A moment bootstrap for the spinless t–V model on the honeycomb lattice at n = 1/2

Spinless fermions move on an infinite two-dimensional lattice with sites A and B in each cell. Each cell's bonds, with the far end's cell offset in brackets, are A–B, B–A(1,0), B–A(0,1). Each site has three bonds.

  H = Σ_bonds [−t T_ij + V q_i q_j],

with T_ij = c†_i c_j + h.c. and q_i = n_i − ½. Here t = 1 and V = −0.5. There are n = 1/2 fermions per site, or 1 per cell, and e is the ground-state energy per site. Which families of operators raise the lower bound on e most?

Bounds on e are rounded outwards (lower ones down, upper ones up), and a tiny safety margin can shift even round values. Gaps and percentages come from the rounded bounds.

For any operators O_a, the matrix ⟨O_a† O_b⟩ is positive semidefinite. The expectation values (moments) of a ground state averaged over the symmetries of H, particle–hole included, obey this. So the least energy of all symmetric moments that do, and that have the given density, is a lower bound, which a sum of squares certifies. Sites are named by position, so B10 is site B of cell (1,0). The equation of motion
  [c(A11), H] = −[c(B01) + c(B10) + c(B11)] − 0.5 [q(B01) + q(B10) + q(B11)] c(A11)
suggests which O to try.

Positive density matrices on single bonds, kept throughout, give e ≥ −1.31251. At that optimum the amplitudes g = ⟨c†_i c_j⟩ around a site have Σg² = 3 × 0.500² ≈ 0.750, above Pauli's limit ⟨n⟩(1 − ⟨n⟩) = 0.500 × 0.500 ≈ 0.250. Operators are taken from windows: those of radius 0 to 5, counted in bonds, around the sites A00 B00 A01 hold 3, 8, 17, 28, 43 and 60 sites. Taking as O every c_i and c†_i in the largest window gives −0.77952. With windows of radius 0, 1, 2, 3 and 5 this bound is −0.98300, −0.80279, −0.78879, −0.78310 and −0.77952.

Upper bounds come from trial states. Uncorrelated sites, filled at random, have energy 0. A Hartree–Fock state with about equal densities on all sites gives e ≤ −0.73558. Separate strips holding 11/12 of the bonds, in matrix-product states of bond dimension 50, give e ≤ −0.69348. A gap is the distance from a lower bound to −0.73558, relative to the energy 0.73558 gained over the uncorrelated sites.

Each round now tries every remaining family and keeps the best. One-site operators fill the window of radius 5, and the others that of radius 4, which has 54 bonds. Here a pair i, j is a bond; a triple i, j, k is any three connected sites; l is two bonds from i. Adjoints are included. The 7-site ρ is the density matrix of the sites A00 B00 A01 B01 A10 B10 A11. A ground state also has ⟨[H, O]⟩ = 0, which is tried for number-conserving O of low degree whose equation needs no new moments. Trials above a size limit were skipped. Each entry is the rise of the rounded lower bound, in percent of the distance 0.04394 from −0.77952 to the upper bound, and 0 stands for anything under 0.05.
family | new moments at first | round 1 | round 2 | round 3
{n_i, c†_i c_j} | 112 | 0.4 | 1.5 | 0
c_i c_j | 39 | 0 | 0 | 0
q_i c_j | 116 | 73.8 | kept | kept
q_i q_j | 39 | 0 | 0 | 0
c_i c_j c_k | 64 | 0 | 0 | 0
c†_i c_l | 236 | 0 | 0 | 0
c_i c_l | 121 | 0 | 0 | 0
q_i c_l | 281 | 0 | not tried | not tried
7-site ρ | 360 | 36.6 | 3.6 | kept
⟨[H, O]⟩ = 0 | 0 | no equations | 0 | 1.2
Once 7-site ρ is in, the gain from ⟨[H, O]⟩ = 0 grows from 0% to 1.2%. Once q_i c_j is in, the gain from {n_i, c†_i c_j} grows from 0.4% to 1.5%. Most of what 7-site ρ offered in round 1 is also supplied by q_i c_j. Most of what {n_i, c†_i c_j} offered in round 2 is also supplied by 7-site ρ.

In the ladder each row adds to those above it. The last columns are some uncertified means at one optimum. Sums and limits use their unrounded values.
added | moments | largest matrix | seconds for this solve alone | lower bound | gap | T_ij | q_i q_j | Σg² | Pauli's limit
bonds only | 2 | 2 | <0.1 | −1.31251 | 78% | 1.000 | −0.250 | 0.750 | 0.250
c_i | 22 | 60 | <0.1 | −0.77952 | 6.0% | 0.526 | −0.013 | 0.208 | 0.250
q_i c_j | 138 | 168 | 0.7 | −0.74709 | 1.6% | 0.520 | −0.045 | 0.203 | 0.250
7-site ρ | 485 | 168 | 1 | −0.74551 | 1.3% | 0.521 | −0.048 | 0.204 | 0.250
⟨[H, O]⟩ = 0 | 485 | 168 | 0.8 | −0.74500 | 1.3% | 0.521 | −0.048 | 0.203 | 0.250

From the bound −0.74500 after round 3, leaving out c_i costs 0.05119; q_i c_j costs 0.01259; 7-site ρ costs 0.00209; ⟨[H, O]⟩ = 0 costs 0.00051.

The gap 0.00942 of the best bound splits among the terms of H by the difference of their uncertified means:
term | coefficient per site | mean in the bound | in the best trial state | part of the gap
T_ij | −1.5 | 0.52077 | 0.52482 | −0.0061
q_i q_j | −0.75 | −0.04822 | −0.06886 | 0.0155

Result: −0.74500 ≤ e ≤ −0.73558, a gap of 1.3%.